Counting the levels of an electron and the charges 3 and −2 under −9/128 at R = 8

An electron in ℝ³ has H = −½Δ − 3/r_A + 2/r_B in atomic units, with A and B fixed 8 apart. How many states, not counting spin, lie below E = −9/128?

Intervals for energies are rounded outwards (lower ends down, upper ends up). The percentage comes from the printed numbers.

The united atom, of charge 1, has n < 8/3 there, or 1 + 4 = 5 states. Separate atoms, each shifted by the other charge over R, have 1 + 4 + 9 = 14 on A under −41/128. The classical phase space holds 26.0. None of this is a proof.

With ξ = (r_A+r_B)/8, η = (r_B−r_A)/8 and axial angular momentum ±m, 2r_Ar_B(H + 9/128) splits into
X = −∂(ξ²−1)∂ + m²/(ξ²−1) + 2.25(ξ²−1) − 8ξ and Y = −∂(1−η²)∂ + m²/(1−η²) + 2.25(1−η²) − 40η.
Its positive prefactor keeps the number of negative directions, so each pair of eigenvalues with αᵢ + βⱼ < 0 is one level under −9/128, whose united-atom name has l = j+m and n = i+l+1. On Laguerre and Legendre series X and Y are diagonal plus squares. Dropping all squares gives αᵢ ≥ 3(2i+m+1) − m²/4 − 112/9 and βⱼ ≥ l(l+1) − 40. Keeping the squares among the first N and L coefficients raises these floors, and setting the other coefficients to zero gives ceilings. That brackets the number of levels at each m:
N | L | m=0 | m=1 | m=2 | m=3 | m≥4 | states | time
0 | 0 | 0–43 | 0–30 | 0–22 | 0–14 | 0–8 | 0–191 | 1 ms
2 | 3 | 3–28 | 2–18 | 2–10 | 1–3 | 0–1 | 13–92 | 10 ms
3 | 5 | 6–18 | 5–8 | 2–3 | 1 | 0 | 22–42 | 10 ms
4 | 7 | 8–12 | 5–6 | 2 | 1 | 0 | 24–30 | 10 ms
5 | 9 | 8–10 | 5 | 2 | 1 | 0 | 24–26 | 20 ms
6 | 12 | 8–10 | 5 | 2 | 1 | 0 | 24–26 | 20 ms
8 | 16 | 9 | 5 | 2 | 1 | 0 | 25 | 30 ms

Here are the eigenvalues, each certified to a unit in its last place, and the last β with which each α has a negative sum. All of them grow with m, so the first empty m ends the list.
m = 0: α = −7.2, −1.7, 6.8, 17.4, 29.9, 44.1, …; β = −31.1, −13.6, 2.4, 16.8, …. −7.2 pairs up to 2.4 (1sσ to 3dσ); −1.7 pairs up to −13.6 (2sσ, 3pσ); 6.8 pairs up to −13.6 (3sσ, 4pσ); 17.4 pairs up to −31.1 (4sσ); 29.9 pairs up to −31.1 (5sσ).
m = 1: α = −5.6, 1.8, 11.5, 23.1, …; β = −21.8, −4.9, 10.4, …. −5.6 pairs up to −4.9 (2pπ, 3dπ); 1.8 pairs up to −4.9 (3pπ, 4dπ); 11.5 pairs up to −21.8 (4pπ).
m = 2: α = −3.8, 5.1, 15.9, …; β = −11.8, 4.5, …. −3.8 pairs up to −11.8 (3dδ); 5.1 pairs up to −11.8 (4dδ).
m = 3: α = −1.8, 8.3, …; β = −1.2, 14.8, …. −1.8 pairs up to −1.2 (4fφ).
m = 4: α = 0.3, …; β = 10.4, …. No sum is negative.
That makes exactly 9 + 2×(5 + 2 + 1) = 25 states.

Compared with the united atom, 13 levels have sunk below −9/128. The last level in is 5sσ, in [−0.0742, −0.0741], and the first out is 4fδ, in [−0.0661, −0.0660]. Phase space was 4.0% too high.

At R = 16, X's last terms become 9(ξ²−1) − 16ξ, and Y's 9(1−η²) − 80η.
m = 0: α = −11.9, −0.9, 13.7, 31.0, 50.7, 72.3, …; β = −66.6, −40.2, −15.5, 7.5, 28.6, …. −11.9 pairs up to 7.5 (1sσ to 4fσ); −0.9 pairs up to −15.5 (2sσ to 4dσ); 13.7 pairs up to −15.5 (3sσ to 5dσ); 31.0 pairs up to −40.2 (4sσ, 5pσ); 50.7 pairs up to −66.6 (5sσ).
m = 1: α = −7.5, 5.6, 21.6, 40.2, 60.9, …; β = −52.8, −27.2, −3.3, 18.8, …. −7.5 pairs up to −3.3 (2pπ to 4fπ); 5.6 pairs up to −27.2 (3pπ, 4dπ); 21.6 pairs up to −27.2 (4pπ, 5dπ); 40.2 pairs up to −52.8 (5pπ).
m = 2: α = −2.9, 11.9, 29.4, 49.1, …; β = −38.5, −13.6, 9.6, …. −2.9 pairs up to −13.6 (3dδ, 4fδ); 11.9 pairs up to −13.6 (4dδ, 5fδ); 29.4 pairs up to −38.5 (5dδ).
m = 3: α = 1.9, 18.3, 37.0, …; β = −23.6, 0.7, …. 1.9 pairs up to −23.6 (4fφ); 18.3 pairs up to −23.6 (5fφ).
m = 4: α = 6.7, 24.5, …; β = −8.0, 15.7, …. 6.7 pairs up to −8.0 (5gγ).
m = 5: α = 11.7, …; β = 8.3, …. No sum is negative.
That makes exactly 13 + 2×(8 + 5 + 2 + 1) = 45 states. From R = 8, the list gains 4fδ, 4fπ, 4fσ, 4dσ, 5gγ, 5fφ, 5fδ, 5dδ, 5dπ, 5dσ, 5pπ and 5pσ.

At R = 32, X's last terms become 36(ξ²−1) − 32ξ, and Y's 36(1−η²) − 160η.
m = 0: α = −21.8, 1.1, 27.7, 57.5, 90.1, 125.3, 162.9, …; β = −139.1, −98.0, −59.0, −22.0, 12.6, 44.9, …. −21.8 pairs up to 12.6 (1sσ to 5gσ); 1.1 pairs up to −22.0 (2sσ to 5fσ); 27.7 pairs up to −59.0 (3sσ to 5dσ); 57.5 pairs up to −59.0 (4sσ to 6dσ); 90.1 pairs up to −98.0 (5sσ, 6pσ); 125.3 pairs up to −139.1 (6sσ).
m = 1: α = −11.4, 13.5, 41.8, 73.1, 107.0, 143.4, …; β = −117.9, −77.8, −39.8, −3.9, 29.6, …. −11.4 pairs up to −3.9 (2pπ to 5gπ); 13.5 pairs up to −39.8 (3pπ to 5fπ); 41.8 pairs up to −77.8 (4pπ, 5dπ); 73.1 pairs up to −77.8 (5pπ, 6dπ); 107.0 pairs up to −117.9 (6pπ).
m = 2: α = −0.9, 25.8, 55.8, 88.4, 123.7, …; β = −96.3, −57.1, −20.1, 14.7, …. −0.9 pairs up to −20.1 (3dδ to 5gδ); 25.8 pairs up to −57.1 (4dδ, 5fδ); 55.8 pairs up to −57.1 (5dδ, 6fδ); 88.4 pairs up to −96.3 (6dδ).
m = 3: α = 9.64, 38.17, 69.61, 103.69, …; β = −74.22, −36.03, 0.02, …. 9.64 pairs up to −36.03 (4fφ, 5gφ); 38.17 pairs up to −74.22 (5fφ); 69.61 pairs up to −74.22 (6fφ).
m = 4: α = 20.3, 50.5, 83.4, …; β = −51.7, −14.4, …. 20.3 pairs up to −51.7 (5gγ); 50.5 pairs up to −51.7 (6gγ).
m = 5: α = 31.0, …; β = −28.6, …. No sum is negative.
That makes exactly 18 + 2×(12 + 8 + 4 + 2) = 70 states. From R = 8, the list gains 27 levels.